Diffusion coefficient of an exclusion process with neighbour-dependent hopping

Each site of an infinite chain is empty (0) or holds a particle (1). Strings of adjacent sites change at these rates:
0100 ⇌ 0010: 10 both ways
0101 ⇌ 0011: 1 both ways
1100 ⇌ 1010: 1 both ways
1101 ⇌ 1011: 4 both ways
In equilibrium the sites are independent, and 0, 1 have probabilities 1/3, 2/3. Particles are conserved, so there is no gap: if nothing else is conserved, hydrodynamics predicts that a wave of small wave number k relaxes at the rate Dk². Bound the Green–Kubo coefficient D.

Bounds are rounded outwards (lower ones down, upper ones up). Percentages come from the printed bounds, and the one after “at least” is rounded down.

The density is 2/3, and the particle number's variance per site is χ = 2/9. By the Varadhan–Spohn formula, Dχ is the infimum of ΣPc(d + δG)². The sum is over the forward moves, of probability P, rate c and particle displacement d, and δG is the change in any weighted count G of local patterns. G = 0 gives Dχ ≤ (2/81)(10) + (4/81) + (4/81) + (8/81)(4) = 20/27, so D ≤ 10/3.

Upper bounds. Let N count a pattern, with * for any site. Scaling one count optimally removes b²/A, where b = ΣPc·d·δG and A = ΣPc·δG². For G = N(1*11) − N(11*1), the flux Pc splits by (d, δG) as (1, −1): 320/6561, (1, 0): 316/729, (1, 1): 448/2187, (1, 2): 352/6561. The distinct gains from a pattern of up to 4 sites that contains no 0, alone or less its mirror image:
G | b | A | D ≤
N(1*11) | 32/243 | 224/729 | 3.080
N(1*11) − N(11*1) | 64/243 | 1024/2187 | 2.667

Lower bounds. Take other reversible rates a, of either sign, on the same moves, such that forward minus backward rates in a window equal h(window less its last site) − h(window less its first). Then ΣPa·δG = 0 for every G, and Cauchy–Schwarz gives Dχ ≥ (ΣPad)²/Σ(Pa²/c).
With each rule padded to 4 sites, take a = 1 for 0101→0011, 1 for 1100→1010, 2 for 1101→1011, and otherwise 0. Then h = [*11] − [1*1] + [11*], where brackets test a pattern. So Dχ ≥ (8/27)²/(16/81), and D ≥ 2.
With each rule padded to 6 sites, take a = 8 for 001000→000100, 5 for 001001→000101, 5 for 101000→100100, 2 for 101001→100101, 5 for 001010→000110, 7 for 001011→000111, 2 for 101010→100110, 4 for 101011→100111, 5 for 011000→010100, 2 for 011001→010101, 7 for 111000→110100, 4 for 111001→110101, 7 for 011010→010110, 9 for 011011→010111, 9 for 111010→110110, 11 for 111011→110111. Then h = 8[**1**] − 3[**1*1] − 3[**11*] + 5[**111] + 3[*1**1] − 5[*1*11] − 3[*11**] + 5[*111*] + 3[1**1*] − 3[1*1**] − 5[11*1*] + 5[111**]. So Dχ ≥ (40/27)²/(3310/729), and D ≥ 720/331.

Optimizing over all patterns, or all such rates, within a window:
sites | independent choices of a | D ≥ | D ≤ | seconds
2 | – | – | 3.334 | <0.01
3 | – | – | 3.334 | <0.01
4 | 2 | 2.000 | 2.667 | <0.01
5 | – | – | 2.569 | 0.01
6 | 4 | 2.1757 | 2.498 | 0.03
7 | – | – | 2.473 | 0.1
8 | 10 | 2.323 | 2.459 | 0.6
10 | 32 | 2.376 | – | 1

So 2.376 ≤ D ≤ 2.459, a width of 3.4% of the upper bound. The uncorrelated estimate G = 0 is too high by at least 35%. With the same rates at other densities (a on 8 sites, G on 7):
density | bound from G = 0 | D ≥ | D ≤
2/11 | 7.124 | 6.492 | 6.639
2/5 | 4.720 | 3.154 | 3.509
6/7 | 3.388 | 3.154 | 3.174
18/19 | 3.718 | 3.683 | 3.686